Order of two Bloch levels at k = (1/2, 1/2, 0) in a body-centred orthorhombic lattice with space group Ima2

A particle in the infinite continuum has H = −∇² + V, with

V = 0.8 C₁ + C₂ + C₃
C₁ = cos y sin z
C₂ = sin x sin y
C₃ = sin x sin y sin 2z

The coordinates are the phases bᵢ·r of the conventional cell's reciprocal basis, so ∇² = ∂x² + 1.5∂y² + 0.5∂z², with energies in units of ħ²b₁²/2m. Reciprocal vectors G = (h, j, l) have integer entries with h + j + l even, and |G|² = h² + 1.5j² + 0.5l².

At Bloch vector k = (1/2, 1/2, 0), sector A is odd under (x, y, z) → (−x, −y, z). Sector B is even under (−x, −y, z). Bound their lowest levels, E_A and E_B, and Δ = E_B − E_A.

Bounds are rounded outwards (lower ones down, upper ones up). Percentages and bounds on Δ come from the printed numbers.

Term by term V ≥ −(0.8×1 + 1×1 + 1×1) = −2.8, and subdividing the cell proves V ≥ v = −2.09.

Sector A has symmetrized waves of kinetic energy 0.625, 1.125, 1.125, …, of which 22 are needed.

function | kinetic energy t | mean square
f₁ = sin(x/2 + y/2) | 0.625 | 1/2
f₂ = sin(x/2 − y/2) sin z | 1.125 | 1/4
f₃ = sin(x/2 − y/2) cos z | 1.125 | 1/4
f₄ = sin(3x/2 − y/2) | 2.625 | 1/2
f₅ = sin(x/2 + y/2) sin 2z | 2.625 | 1/4
f₆ = sin(x/2 + y/2) cos 2z | 2.625 | 1/4
f₇ = sin(3x/2 + y/2) sin z | 3.125 | 1/4
f₈ = sin(3x/2 + y/2) cos z | 3.125 | 1/4
f₉ = sin(x/2 − 3y/2) | 3.625 | 1/2
f₁₀ = sin(x/2 + 3y/2) sin z | 4.125 | 1/4
f₁₁ = sin(x/2 + 3y/2) cos z | 4.125 | 1/4
f₁₂ = sin(3x/2 − y/2) sin 2z | 4.625 | 1/4
f₁₃ = sin(x/2 − y/2) cos 3z | 5.125 | 1/4
f₁₄ = sin(3x/2 + 3y/2) | 5.625 | 1/2
f₁₅ = sin(x/2 − 3y/2) sin 2z | 5.625 | 1/4
f₁₆ = sin(x/2 − 3y/2) cos 2z | 5.625 | 1/4
f₁₇ = sin(3x/2 − 3y/2) sin z | 6.125 | 1/4
f₁₈ = sin(3x/2 − 3y/2) cos z | 6.125 | 1/4
f₁₉ = sin(3x/2 + y/2) cos 3z | 7.125 | 1/4
f₂₀ = sin(3x/2 + 3y/2) sin 2z | 7.625 | 1/4
f₂₁ = sin(x/2 + 3y/2) cos 3z | 8.125 | 1/4
f₂₂ = sin(3x/2 − 3y/2) cos 3z | 10.125 | 1/4

C₁f₁ = (1/2) f₂ + (1/2) f₁₀
C₂f₁ = (1/4) f₁ + (1/4) f₄ − (1/4) f₉ − (1/4) f₁₄
C₃f₁ = (1/4) f₅ + (1/4) f₁₂ − (1/4) f₁₅ − (1/4) f₂₀
Vf₁ = 0.25 f₁ + 0.4 f₂ + 0.25 f₄ + 0.25 f₅ − 0.25 f₉ + 0.4 f₁₀ + 0.25 f₁₂ − 0.25 f₁₄ − 0.25 f₁₅ − 0.25 f₂₀
C₁f₂ = (1/4) f₁ − (1/4) f₆ + (1/4) f₉ − (1/4) f₁₆
C₂f₂ = −(1/4) f₂ − (1/4) f₇ + (1/4) f₁₀ + (1/4) f₁₇
C₃f₂ = −(1/8) f₃ − (1/8) f₈ + (1/8) f₁₁ + (1/8) f₁₃ + (1/8) f₁₈ + (1/8) f₁₉ − (1/8) f₂₁ − (1/8) f₂₂
Vf₂ = 0.2 f₁ − 0.25 f₂ − 0.125 f₃ − 0.2 f₆ − 0.25 f₇ − 0.125 f₈ + 0.2 f₉ + 0.25 f₁₀ + 0.125 f₁₁ + 0.125 f₁₃ − 0.2 f₁₆ + 0.25 f₁₇ + 0.125 f₁₈ + 0.125 f₁₉ − 0.125 f₂₁ − 0.125 f₂₂

So f₁ has energy θ = 0.625 + 0.25 = 0.875, and squared couplings (after normalization) w₂ = 0.4²/2 = 0.08, w₄ = 0.25² = 0.0625, w₅ = 0.25²/2 = 0.03125, w₉ = 0.25² = 0.0625, w₁₀ = 0.4²/2 = 0.08, w₁₂ = 0.25²/2 = 0.03125, w₁₄ = 0.25² = 0.0625, w₁₅ = 0.25²/2 = 0.03125 and w₂₀ = 0.25²/2 = 0.03125. Orthogonal to f₁ and f₂, H ≥ t + v ≥ 1.125 − 2.09 = −0.965. So E = −0.98 is a lower bound if the Schur complement of H − E on f₁ and f₂ is nonnegative. Each other function lowers that by at most the product of its couplings over t + v − E, which leaves 1/2 × [[a, b], [b, c]], with
a = 1.855 − 0.09375/1.515 − 0.0625/2.515 − 0.08/3.015 − 0.03125/3.515 − 0.09375/4.515 − 0.03125/6.515 ≥ 1.707
c = 0.9275 − 0.0078125/0.015 − 0.02/1.515 − 0.0390625/2.015 − 0.04/2.515 − 0.0390625/3.015 − 0.0078125/4.015 − 0.02/4.515 − 0.0390625/5.015 − 0.0078125/6.015 − 0.0078125/7.015 − 0.0078125/9.015 ≥ 0.327
|b| = |0.2 + 0.05/2.515 − 0.05/3.015| ≤ 0.204
As a > 0 and ac ≥ b², E_A ≥ −0.98. From above, f₁ + u f₂ has energy (0.875 + 0.4 u + 0.4375 u²)/(1 + 0.5 u²), and u = −1.4 gives E_A ≤ 0.60.

Sector B starts at t = 0.625, 1.125, 1.125, …, of which 22 are needed.

function | t | mean square
g₁ = cos(x/2 + y/2) | 0.625 | 1/2
g₂ = cos(x/2 − y/2) cos z | 1.125 | 1/4
g₃ = cos(x/2 − y/2) sin z | 1.125 | 1/4
g₄ = cos(3x/2 − y/2) | 2.625 | 1/2
g₅ = cos(x/2 + y/2) cos 2z | 2.625 | 1/4
g₆ = cos(x/2 + y/2) sin 2z | 2.625 | 1/4
g₇ = cos(3x/2 + y/2) cos z | 3.125 | 1/4
g₈ = cos(3x/2 + y/2) sin z | 3.125 | 1/4
g₉ = cos(x/2 − 3y/2) | 3.625 | 1/2
g₁₀ = cos(x/2 + 3y/2) cos z | 4.125 | 1/4
g₁₁ = cos(x/2 + 3y/2) sin z | 4.125 | 1/4
g₁₂ = cos(3x/2 − y/2) sin 2z | 4.625 | 1/4
g₁₃ = cos(x/2 − y/2) cos 3z | 5.125 | 1/4
g₁₄ = cos(3x/2 + 3y/2) | 5.625 | 1/2
g₁₅ = cos(x/2 − 3y/2) cos 2z | 5.625 | 1/4
g₁₆ = cos(x/2 − 3y/2) sin 2z | 5.625 | 1/4
g₁₇ = cos(3x/2 − 3y/2) cos z | 6.125 | 1/4
g₁₈ = cos(3x/2 − 3y/2) sin z | 6.125 | 1/4
g₁₉ = cos(3x/2 + y/2) cos 3z | 7.125 | 1/4
g₂₀ = cos(3x/2 + 3y/2) sin 2z | 7.625 | 1/4
g₂₁ = cos(x/2 + 3y/2) cos 3z | 8.125 | 1/4
g₂₂ = cos(3x/2 − 3y/2) cos 3z | 10.125 | 1/4

C₁g₁ = (1/2) g₃ + (1/2) g₁₁
C₂g₁ = −(1/4) g₁ + (1/4) g₄ + (1/4) g₉ − (1/4) g₁₄
C₃g₁ = −(1/4) g₆ + (1/4) g₁₂ + (1/4) g₁₆ − (1/4) g₂₀
Vg₁ = −0.25 g₁ + 0.4 g₃ + 0.25 g₄ − 0.25 g₆ + 0.25 g₉ + 0.4 g₁₁ + 0.25 g₁₂ − 0.25 g₁₄ + 0.25 g₁₆ − 0.25 g₂₀
C₁g₃ = (1/4) g₁ − (1/4) g₅ + (1/4) g₉ − (1/4) g₁₅
C₂g₃ = (1/4) g₃ − (1/4) g₈ − (1/4) g₁₁ + (1/4) g₁₈
C₃g₃ = (1/8) g₂ − (1/8) g₇ − (1/8) g₁₀ − (1/8) g₁₃ + (1/8) g₁₇ + (1/8) g₁₉ + (1/8) g₂₁ − (1/8) g₂₂
Vg₃ = 0.2 g₁ + 0.125 g₂ + 0.25 g₃ − 0.2 g₅ − 0.125 g₇ − 0.25 g₈ + 0.2 g₉ − 0.125 g₁₀ − 0.25 g₁₁ − 0.125 g₁₃ − 0.2 g₁₅ + 0.125 g₁₇ + 0.25 g₁₈ + 0.125 g₁₉ + 0.125 g₂₁ − 0.125 g₂₂

Here θ = 0.625 − 0.25 = 0.375, and w₃ = 0.4²/2 = 0.08, w₄ = 0.25² = 0.0625, w₆ = 0.25²/2 = 0.03125, w₉ = 0.25² = 0.0625, w₁₁ = 0.4²/2 = 0.08, w₁₂ = 0.25²/2 = 0.03125, w₁₄ = 0.25² = 0.0625, w₁₆ = 0.25²/2 = 0.03125 and w₂₀ = 0.25²/2 = 0.03125. Keeping g₁ and g₃, with E = −0.98 below 1.125 − 2.09:
a = 1.355 − 0.09375/1.515 − 0.0625/2.515 − 0.08/3.015 − 0.03125/3.515 − 0.09375/4.515 − 0.03125/6.515 ≥ 1.207
c = 1.1775 − 0.0078125/0.015 − 0.02/1.515 − 0.0390625/2.015 − 0.04/2.515 − 0.0390625/3.015 − 0.0078125/4.015 − 0.02/4.515 − 0.0390625/5.015 − 0.0078125/6.015 − 0.0078125/7.015 − 0.0078125/9.015 ≥ 0.577
|b| = |0.2 − 0.05/2.515 + 0.05/3.015| ≤ 0.197
As a > 0 and ac ≥ b², E_B ≥ −0.98. From above, g₁ + u g₃ has energy (0.375 + 0.4 u + 0.6875 u²)/(1 + 0.5 u²), and u = −0.37 gives E_B ≤ 0.31.

So far −1.58 ≤ Δ ≤ 1.29, which leaves the order open. Now let P project on a sector's n functions of least kinetic energy, listed above or not. Ritz's upper bound ignores the rest. Schur's lower bound keeps the couplings to them, but lowers V to −2.09 among them. Aronszajn's lowers W = V + 2.09 ≥ 0 to WP(PWP)⁻¹PW, and also bounds the second level, which Temple's inequality needs.

sector | n | Ritz (upper) | Schur | Aronszajn | Temple | (upper − best lower)/splitting | time
A | 1 | 0.88 | −1.02 | −0.98 | no bound | 736% | 5 ms
A | 3 | 0.57 | 0.17 | 0.22 | no bound | 139% | 4 ms
A | 8 | 0.52 | 0.32 | 0.35 | −1.94 | 67% | 5 ms
A | 18 | 0.452 | 0.414 | 0.417 | −0.087 | 14% | 6 ms
A | 41 | 0.42732 | 0.42632 | 0.42635 | 0.39552 | 0.38% | 11 ms
A | 93 | 0.426506 | 0.426488 | 0.426488 | 0.425533 | 0.0071% | 26 ms
A | 213 | 0.42649022 | 0.42649018 | 0.42649018 | 0.42648729 | 1.6×10⁻⁵% | 0.1 s
B | 1 | 0.38 | −1.03 | −0.99 | no bound | 542% | 4 ms
B | 3 | 0.30 | 0.00 | 0.03 | −1.69 | 107% | 4 ms
B | 8 | 0.26 | 0.10 | 0.12 | −0.20 | 55% | 5 ms
B | 18 | 0.184 | 0.170 | 0.171 | 0.115 | 5.1% | 7 ms
B | 41 | 0.17453 | 0.17372 | 0.17375 | 0.16641 | 0.31% | 11 ms
B | 93 | 0.1738507 | 0.1738435 | 0.1738436 | 0.1737185 | 0.0028% | 25 ms
B | 213 | 0.17384419 | 0.17384416 | 0.17384416 | 0.17384357 | 1.2×10⁻⁵% | 0.1 s

Hence −0.25264606 ≤ Δ ≤ −0.25264599, and B is lower. Among all the levels at this k (uncertified), E_A is band 2 and E_B is band 1.

First-order perturbation theory gives Δ = −0.5. Second order gives 0.875 − 0.08/0.5 − 0.09375/2 − 0.0625/3 − 0.08/3.5 − 0.03125/4 − 0.09375/5 − 0.03125/7 ≈ 0.593 for A, which is provably too high, by about 66% of |Δ|. For B it gives 0.375 − 0.08/0.5 − 0.09375/2 − 0.0625/3 − 0.08/3.5 − 0.03125/4 − 0.09375/5 − 0.03125/7 ≈ 0.093, which is provably too low, by about 32% of |Δ|.

Against E_A ≈ 0.4265, at n = 8 the Ritz value, 0.5195, is 0.0930 too high and the Schur bound, 0.3282, is 0.0983 too low. The omitted part of the state has mean kinetic energy 4.6 and mean potential −0.2 (uncertified), where the bound assumes −2.09. Giving every omitted function the least of their kinetic energies, 3.625, makes the Schur bound 0.1997, which multiplies its error by 2.3. Using the floor −2.8 instead makes the Schur bound 0.2022, which multiplies its error by 2.3.